LiBe⁶⁺ at a bond length of 4, lowest δ state: a lower bound from the local energy, built term by term

An electron moves around two fixed nuclei on the z axis: A, of charge 4, at z = −2, and B, of charge 3, at z = 2. Its distances are a from A and b from B. E is the lowest level with angular momentum 2 about the z axis. In atomic units, without the constant Coulomb energy between A and B,
  H = −∇²/2 + V, with V = −4/a − 3/b.
A large variational calculation gives E ≈ −1.604077 (computed), and the continuum for this symmetry starts at 0. The task is to prove a lower bound without a basis set.

The configurations are |a − b| ≤ 4 ≤ a + b. Let c = (a² + b² − 16)/(2ab), the cosine of the angle between the directions to A and B. The lowest state is unique and has no nodes beyond those that its symmetry forces, so it is χ times a function of a and b, where χ = (x + iy)². As ∇²χ = 0, ∇²(χf) = χΔf, where Δf = ∇²f + 2∇χ·∇f/χ. Then
  |∇a|² = 1, |∇b|² = 1, ∇a·∇b = c, Δa = 6/a, Δb = 6/b.

The local energy of φ = χ exp(−S) is
  W = Hφ/φ = V + ΔS/2 − |∇S|²/2.
For any state ψ of this form, integration by parts gives ⟨ψ|H − W|ψ⟩ = ∫|∇ψ − ψ∇φ/φ|²/2 ≥ 0, so E ≥ inf W (Barta's inequality). Here S must be finite inside the region. It may have cusps, but no kink across a surface, which would add a delta function to W. W is concave in the coefficients of S, so optimizing them is a convex problem with one constraint for each configuration, and only a few constraints are active. Adding a multiple of f to S changes W at the rate Δf/2 − ∇S·∇f. It can raise the best bound by at most its coefficient times the sum of these rates, weighted by the active constraints' Lagrange multipliers. Limits are for ε → 0⁺. Where W diverges, the constraint is that its leading coefficient is not negative, and the rates are those of that coefficient. The rates use the printed coefficients. Multipliers and optimized values are only computed. The multipliers add up to 1, apart from those where W diverges, and negligible ones are left out. “Proved” means that W ≥ the bound, with its denominators cleared, was verified rigorously for all configurations by Bernstein subdivision. Proved bounds are rounded down, and the gaps and their percentages come from the bounds and E as printed.

Start with S = αa + βb, for which
  W = (3α − 4)/a + 3(β − 1)/b − α²/2 − β²/2 − αβc.
With β = 1 and α = 1.34, E ≥ −2.74 is proved, which leaves a gap of 1.1 to the computed E.
At the optimum, the active constraints are:
  (1) a = 2, b = 6 (on the axis, on the side of A): W = −α²/2 − αβ − β²/2 + 3α/2 + β/2 − 5/2, multiplier 1
  (2) a = 4 + ε, b = ε (at B): εW → 3β − 3, multiplier 0.61
  (3) a = ε, b = 4 + ε (at A): εW → 3α − 4, multiplier 0.28
Constraint (1) lies on a = b − 4, where
  W = 3(β − 1)/b − (α + β)²/2 + (3α − 4)/(b − 4).

Each new term comes from a scan of simple ones, with constants sized from the variational wave function. Every candidate in turn is added, with all the coefficients roughly optimized, and one is picked by how much of the gap it closes, with a penalty for a long Δf. The other candidates shown are sampled afterwards, favouring those that gain, but leaving out any that beat it or nearly tie. Pairs of the candidates shown are tried too, though some may be skipped. A pair is kept only if it looks clearly better than those tried that include the term picked and have no tiny coefficient. The search also tries dropping a term that it added earlier, or changing any constant in it. These tries are reported only when they are adopted.

Round 1. About 30 candidates are tried for a term γf, including these:
  f = ln(9 − a + b), Δf = −6/(a(9 − a + b)) + 6/(b(9 − a + b)) + 2(c − 1)/(9 − a + b)².
  f = (a − b)², Δf = 28 − 12a/b − 12b/a − 4c.
  f = (a − b)³, Δf = −18a²/b + 66a + 18b²/a − 66b − 12ac + 12bc.
  f = (a − b)²/(10 + (a − b)²), Δf = 20(160 − 118a² + 236ab − 118b² − 3a⁴ + 12a³b − 18a²b² + 12ab³ − 3b⁴)/(ab(10 + a² − 2ab + b²)³).
  f = ln(a + b), Δf = 6/(a(a + b)) + 6/(b(a + b)) − 2(1 + c)/(a + b)².
  f = (a − b)⁴, Δf = 24(a − b)³/a − 24(a − b)³/b + 24(1 − c)(a − b)².
  f = ln(10 + a² + b²), Δf = 4(86 + 5a² + 5b²)/(10 + a² + b²)².
With all the coefficients optimized again:
  f | rates at (1), (2), (3) | weighted sum | best γ | bound
  ln(9 − a + b) | −0.077, 0.6, −0.23 | 0.22 | 9.5 | −1.62
  (a − b)² | −8, −24, −24 | −29 | −0.058 | −1.65
  (a − b)³ | 48, −144, 144 | 0.48 | no gain (meaning under about 1% of what is left to gain)
  (a − b)²/(10 + (a − b)²) | −0.12, −0.36, −0.36 | −0.44 | −2.4 | −1.91
  ln(a + b) | −0.37, 0.75, 0.75 | 0.30 | no gain
  (a − b)⁴ | −260, −770, −770 | −950 | −0.0032 | −1.76
  ln(10 + a² + b²) | −0.52, 0, 0 | −0.52 | no gain
Keep ln(9 − a + b), so that S = αa + βb + γ ln(9 − a + b).
With γ = 9.6, β = −0.54 and α = 2.13, E ≥ −1.626 is proved, which leaves a gap of 0.022.
At the optimum, the active constraints are:
  (1) a = 2, b = 4.3 (on the side of A): multiplier 0.75
  (2) a = 4.01, b = 2.32 (on the side of B): multiplier 0.25

Round 2. About 25 candidates are tried for a term δf, including these:
  f = ln(a² + b²), Δf = 4(16 + 5a² + 5b²)/(a² + b²)².
  f = ln(2 + a + b), Δf = 6/(a(2 + a + b)) + 6/(b(2 + a + b)) − 2(1 + c)/(2 + a + b)².
  f = (a − b)⁴.
  f = ln(a + b).
  f = (a − b)³.
  f = ln(10 + b), Δf = 6/(b(10 + b)) − 1/(10 + b)².
With all the coefficients optimized again:
  f | rates at (1), (2) | weighted sum | best δ | bound
  ln(a² + b²) | −0.044, −0.074 | −0.052 | −0.16 | −1.6169
  ln(2 + a + b) | −0.019, −0.021 | −0.020 | −0.74 | −1.6104
  (a − b)⁴ | 30, 13 | 26 | 0.00011 | −1.6223
  ln(a + b) | −0.033, −0.035 | −0.034 | −0.38 | −1.6122
  (a − b)³ | −5.5, 2.2 | −3.6 | −0.00086 | −1.6229
  ln(10 + b) | −0.0091, 0.019 | −0.0021 | −2.8 | −1.6217
Keep ln(2 + a + b), so that S = αa + βb + γ ln(9 − a + b) + δ ln(2 + a + b).
With δ = −0.74, γ = 9.5, β = −0.437 and α = 2.2095, E ≥ −1.6106 is proved, which leaves a gap of 0.0065.
At the optimum, the active constraints are:
  (1) a = 2.24, b = 4.53 (on the side of A): multiplier 0.63
  (2) a = 4.24, b = 2.57 (on the side of B): multiplier 0.3
  (3) a = 0.85, b = 3.15 (between A and B, on the side of A): multiplier 0.07
Constraint (3) lies on a = 2 + 0.5ℓ, b = 2 − 0.5ℓ for some ℓ, where
  W = (6α + δ − 8)/(4 + ℓ) − 6γ/((4 + ℓ)(9 − ℓ)) + (6β + δ − 6)/(4 − ℓ) + 6γ/((4 − ℓ)(9 − ℓ)) − 2γ/(9 − ℓ)² − (α − β − 2γ/(9 − ℓ))²/2.

Round 3. About 25 candidates are tried for a term ηf, including these:
  f = ln(10 + b).
  f = (a − b)²/(10 + (a − b)²).
  f = (a − b)³.
  f = ln(10 + (a − b)²), Δf = 12(a − b)/(a(10 + (a − b)²)) − 12(a − b)/(b(10 + (a − b)²)) + 4(1 − c)/(10 + (a − b)²) + 8(a − b)²(c − 1)/(10 + (a − b)²)².
  f = (a − b)⁵, Δf = 30(a − b)⁴/a − 30(a − b)⁴/b + 40(1 − c)(a − b)³.
One more from the sample is left out, because its weighted sum of rates is unreliable.
With all the coefficients optimized again:
  f | rates at (1), (2), (3) | weighted sum | best η | bound
  ln(10 + b) | −0.020, 0.0021, 0.14 | −0.0022 | no gain
  (a − b)²/(10 + (a − b)²) | −0.050, −0.091, −0.19 | −0.072 | −0.059 | −1.6064
  (a − b)³ | −4.7, 2.0, −17 | −3.6 | −0.00083 | −1.6084
  ln(10 + (a − b)²) | −0.028, −0.075, −0.11 | −0.048 | −0.10 | −1.6058
  (a − b)⁵ | −100, 37, −400 | −80 | −0.000019 | −1.6090
Keep ln(10 + (a − b)²), so that S = αa + βb + γ ln(9 − a + b) + δ ln(2 + a + b) + η ln(10 + (a − b)²).
With η = −0.1, δ = −0.75, γ = 8.02, β = −0.2759 and α = 2.0473, E ≥ −1.60587 is proved, which leaves a gap of 0.0018.
The search went further, but those steps are left out, as each gained little or was not proved.

In all, S = 2.0473a − 0.2759b + 8.02 ln(9 − a + b) − 0.75 ln(2 + a + b) − 0.1 ln(10 + (a − b)²)
gives E ≥ −1.60587. The gap is 0.16% of the first one, and 0.11% of the binding energy. Optimized, all the terms give −1.60582, and leaving out one that was added earlier would give:
  without ln(9 − a + b): −1.686
  without ln(2 + a + b): −1.6203